How low can the energy of ZnS go?

46 nonrelativistic electrons move in the continuum among 2 fixed point nuclei: one of charge 30 and one of charge 16. All Coulomb terms are included. E is the infimum of the ground-state energy, in hartrees, over all positions of the nuclei at which balls around them don't overlap, of radius 1.4 bohr for Zn and 1.4 bohr for S. Bound it by hand.

Final and intermediate bounds are rounded outwards (lower ones down, upper ones up) unless marked ≈, with the constant K rounded down. Gaps come from the printed bounds.

1. The united atom. Drop every repulsion, and give a nucleus of charge Z the share Z/46 of the kinetic energy. The Hamiltonian becomes an average of bare atoms of charge 46, whose shells fill as 2, 8, 18, 18:
E ≥ −1058·(2 + 8/4 + 18/9 + 18/16) = −30153/4 ≥ −7539.

2. The nearest nucleus. The potential is linear in each nuclear charge, so at worst each is 0 or 30. By Baxter's inequality the whole potential energy is at least −Σ 61/dᵢ, where dᵢ is electron i's distance from the nearest nucleus. The kinetic energy at density ρ is at least K∫ρ^(5/3) (Lieb–Thirring), with K = 2.23 (Frank, Hundertmark, Jex and Nam), and Kρ^(5/3) − Wρ ≥ −cW₊^(5/2) with c = 0.4(0.6/K)^(3/2). Here c ≤ 0.0559. For W = 61/d − 61/0.27, ∫W₊^(5/2) ≤ 2·(5π²/4)·61^(5/2)·√0.27 ≤ 372700, so
E ≥ −0.0559·372700 − 46·61/0.27 ≥ −31227.

3. Neutral balls. By Lieb and Oxford, Σ 1/rᵢⱼ averages at least the Hartree energy D less 1.68∫ρ^(4/3). Since 1.68ρ^(4/3) ≤ 0.14ρ^(5/3) + 0.84²ρ/0.14, that costs 0.84²·46/0.14 ≤ 231.9 and leaves K = 2.09, with c ≤ 0.0616. Replace D by its tangent at a set of spherical clouds, each of which screens one nucleus to W = Z(1 − r/R)²/r within a radius R that fits in its ball. By Newton's theorem the clouds' mutual energy cancels the nuclear repulsion. Each cloud's own energy is 2Z²/(3R), and ∫W^(5/2) = (2048π/693)Z^(5/2)√R.
Zn, with R = 0.57: 2·30²/(3·0.57) + 0.0616·(2048π/693)·30^(5/2)·√0.57 ≤ 3182
S, with R = 0.7: 2·16²/(3·0.7) + 0.0616·(2048π/693)·16^(5/2)·√0.7 ≤ 733.8
So E ≥ −3182 − 733.8 − 231.9 ≥ −4148.

4. Separate atoms as the trial state. For this bound, take the fillings 1s² 2p⁶ 2s² 3d¹⁰ 3s² 3p⁶ 4f² and 1s² 2p⁶ 2s² 3d⁶, which needn't be the atom's own. Average over determinants and drop exchange. By Newton's theorem each pair repels by at most ⟨1/r⟩ of its later member, so each subshell sees a point charge Z* and can be hydrogenic. Within a nodeless one there is a further factor 1 − C(4n, 2n)/16ⁿ, at most 5/8 for 1s, 0.73 for 2p, 0.78 for 3d and 0.81 for 4f. Some combination of hydrogenic 2p and 3p is orthogonal to the 2p already chosen, and serves as 3p with energy at most −Z*²/18; likewise for 2s and 3s.
Zn 1s²: Z* = 30 − 5/16 = 29.6875, energy −2·29.6875²/2 ≤ −881
Zn 2p⁶: Z* = 30 − 2 − 2.5·0.73 = 26.175, energy −6·26.175²/8 ≤ −513
Zn 2s²: Z* = 30 − 8 − 0.5 = 21.5, energy −2·21.5²/8 ≤ −115
Zn 3d¹⁰: Z* = 30 − 10 − 4.5·0.78 = 16.49, energy −10·16.49²/18 ≤ −151
Zn 3s²: Z* = 30 − 20 − 0.5 = 9.5, energy −2·9.5²/18 ≤ −10
Zn 3p⁶: Z* = 30 − 22 − 2.5 = 5.5, energy −6·5.5²/18 ≤ −10
Zn 4f²: Z* = 30 − 28 − 0.5·0.81 = 1.595, energy −2·1.595²/32 ≤ −0.15
S 1s²: Z* = 16 − 5/16 = 15.6875, energy −2·15.6875²/2 ≤ −246.0
S 2p⁶: Z* = 16 − 2 − 2.5·0.73 = 12.175, energy −6·12.175²/8 ≤ −111.1
S 2s²: Z* = 16 − 8 − 0.5 = 7.5, energy −2·7.5²/8 ≤ −14.0
S 3d⁶: Z* = 16 − 10 − 2.5·0.78 = 4.05, energy −6·4.05²/18 ≤ −5.4
Adding the atoms, E ≤ −1680.15 − 376.5 ≤ −2056.

Result: −4148 ≤ E ≤ −2056. Relative to the trial state's total binding, 2056, the gaps are 267% (united atom), 1419% (Baxter and Lieb–Thirring) and 102% (neutral balls). Step 1 isn't extensive: for 3 copies of ZnS the united atom gives −9522·(2 + 8/4 + 18/9 + 32/16 + 50/25 + 28/36) ≈ −102600, below step 2's −93681.